Density-matrix conditions for a C₁₂H₁₂ dication with one pentagon in the Hubbard model

The neutral parent is C₁₂H₁₂, with the SMILES [CH2]C(=C)C1=C([CH2])C(=C)C(=C)C1=C. Its 12 carbons, numbered in that order, have one π orbital each, and the 12 bonds are 1–2–3, 4–5–6, 7–8, 9–10, 11–12, 2–4, 4–11, 5–7, 7–9 and 9–11. The Hamiltonian is H = −t Σ hᵢⱼ + U Σ nᵢ↑nᵢ↓, where hᵢⱼ = Σσ (c†ᵢσ cⱼσ + h.c.) hops along a bond. Here t = 1 and U = 8, so energies are in units of t.

We bound E₀, the lowest energy of this finite lattice model with 10 π electrons and any spin, by minimizing ⟨H⟩ under conditions that every two-electron density matrix obeys. The dual solutions are verified in interval arithmetic.

Bounds are rounded outwards (lower ones down, upper ones up). Gaps, gains and their percentages come from the printed numbers.

The Hückel levels are −2.452, −1.696, −1.356, −1, −0.477, 0 (twice), 0.547, 0.738, 1.393, 2.095 and 2.207, so 10 free electrons close a shell below a gap of 0.477. The best determinant found, which breaks spin symmetry with |n↑ − n↓| up to 0.97, gives E₀ ≤ −5.166 and a Lanczos vector of spin 0 over 627,264 determinants gives E₀ ≤ −6.750, a correlation energy of 1.584.

Averaged over spin rotations and the four permutations of the atoms that preserve H, the one- and two-electron density matrices have 2085 distinct entries, which fix ⟨H⟩ and are tied by ⟨Σnᵢ⟩ = 10 and ⟨c†c(Σnᵢ − 10)⟩ = 0. Condition D asks for ⟨A†A⟩ ≥ 0 for every combination A of products cc, which gives blocks of 78 singlet and 66 triplet pairs. Alone, it lets all 45 electron pairs take the ground state of two electrons with the one-body terms divided by 9. That energy is at least −0.4892 for a singlet and −0.4609 for a triplet, so E₀ ≥ 45×(−0.4892) = −22.0140. This puts 8.38 electrons in one orbital.

Q does the same for c†c†, and G for c†c less a constant, with 144 charge and 144 spin operators. T1 and T2 ask for ⟨A†A + AA†⟩ ≥ 0 with A made of ccc or of c†cc, in which three-electron terms cancel. Here their terms lie on at most two atoms or on one of the 18 connected triples. Symmetry splits the blocks further.

conditions | largest block | seconds | E₀ ≥ | gap/correlation energy
DQ | 39 | 5.8 | −10.983 | 267%
DG | 66 | 20 | −8.357 | 101%
DQG | 66 | 22 | −8.042 | 82%
DQG + T1 | 77 | 24 | −7.641 | 56%
DQG + T2 terms within a bond | 66 | 20 | −7.962 | 77%
DQG + T2 terms on any two atoms | 184 | 30 | −7.510 | 48%
DQG + T1 + T2 | 238 | 52 | −7.265 | 33%

The optima found violate the missing conditions by these lowest eigenvalues, for A with a unit vector of coefficients over distinct products of spin orbitals.

optimum | Q (singlet, triplet) | G (charge, spin) | T1 (spin ½, 3/2) | T2 (spin ½, 3/2)
D | −3.6, −3.6 | −9.9, −34 | −3.1, −2.6 | −18, −18
DQ | imposed | −0.56, −0.75 | −0.13, −0.062 | −0.69, −0.68
DG | −0.14, −0.017 | imposed | −0.085, −0.0052 | −0.095, −0.036
DQG | imposed | imposed | −0.066, −0.0049 | −0.089, −0.032
DQG + T1 | imposed | imposed | imposed | −0.050, −0.032

A most violated T2 operator at the DQG optimum has 3%, 73% and 24% of its weight on one, two and three atoms. Of the 0.777 that T1 and T2 gain together, T1 alone brings 52% and T2 within bonds 10%. Taking one block out of DQG lowers its unrounded bound by 2.835 for D's singlets, 0.527 for G's spin block, 0.314 for Q's singlets, 0.073 for G's charge block and 0.038 for D's triplets, and by under 0.001 for Q's triplets. Some of the uncertified optimal moments compare with the symmetry-averaged trial state's as follows.

moment | DQ | DQG | all five | trial state
⟨n₁⟩ | 0.832 | 0.859 | 0.874 | 0.936
⟨n₂⟩ | 0.821 | 0.782 | 0.793 | 0.827
⟨n₄⟩ | 0.799 | 0.789 | 0.761 | 0.718
⟨n₅⟩ | 0.835 | 0.798 | 0.798 | 0.789
⟨n₆⟩ | 0.826 | 0.877 | 0.884 | 0.879
⟨n₁↑n₁↓⟩ | 0.002 | 0.006 | 0.010 | 0.013
⟨n₂↑n₂↓⟩ | 0.007 | 0.023 | 0.036 | 0.038
⟨n₄↑n₄↓⟩ | 0.003 | 0.015 | 0.026 | 0.026
⟨n₅↑n₅↓⟩ | 0.008 | 0.022 | 0.033 | 0.034
⟨n₆↑n₆↓⟩ | 0.003 | 0.008 | 0.013 | 0.014
⟨h₁₂⟩ | 1.069 | 0.836 | 0.771 | 0.673
⟨h₂₄⟩ | 0.722 | 0.715 | 0.807 | 0.794
⟨h₄₅⟩ | 0.828 | 0.714 | 0.744 | 0.681
⟨h₅₆⟩ | 1.231 | 0.868 | 0.843 | 0.884
⟨h₅₇⟩ | 0.658 | 0.706 | 0.720 | 0.619
⟨S₁·S₂⟩ | −0.717 | −0.283 | −0.259 | −0.284
⟨S₂·S₄⟩ | −0.271 | −0.127 | −0.156 | −0.154
⟨S₄·S₅⟩ | −0.359 | −0.127 | −0.127 | −0.093
⟨S₅·S₆⟩ | −0.941 | −0.341 | −0.357 | −0.394
natural occupation 4 | 1.835 | 1.405 | 1.413 | 1.413
natural occupation 5 | 1.158 | 0.965 | 0.945 | 1.000
natural occupation 6 | 0.593 | 0.686 | 0.760 | 0.954
natural occupation 7 | 0.165 | 0.569 | 0.569 | 0.503

As U varies, the first three rungs give these lower bounds.

U | best determinant | trial spin | E₀ ≤ | DQ | DG | DQG | last gap/correlation energy
−4 | −25.205 | 0 | −26.501 | −181.082 | −27.013 | −26.932 | 33%
1 | −11.755 | 0 | −11.974 | −12.594 | −12.036 | −12.020 | 21%
2 | −9.756 | 0 | −10.432 | −11.960 | −10.751 | −10.691 | 38%
4 | −7.138 | 0 | −8.508 | −11.403 | −9.376 | −9.232 | 53%
8 | −5.166 | 0 | −6.750 | −10.983 | −8.357 | −8.042 | 82%
16 | −4.440 | 0 | −5.581 | −10.714 | −7.821 | −7.350 | 155%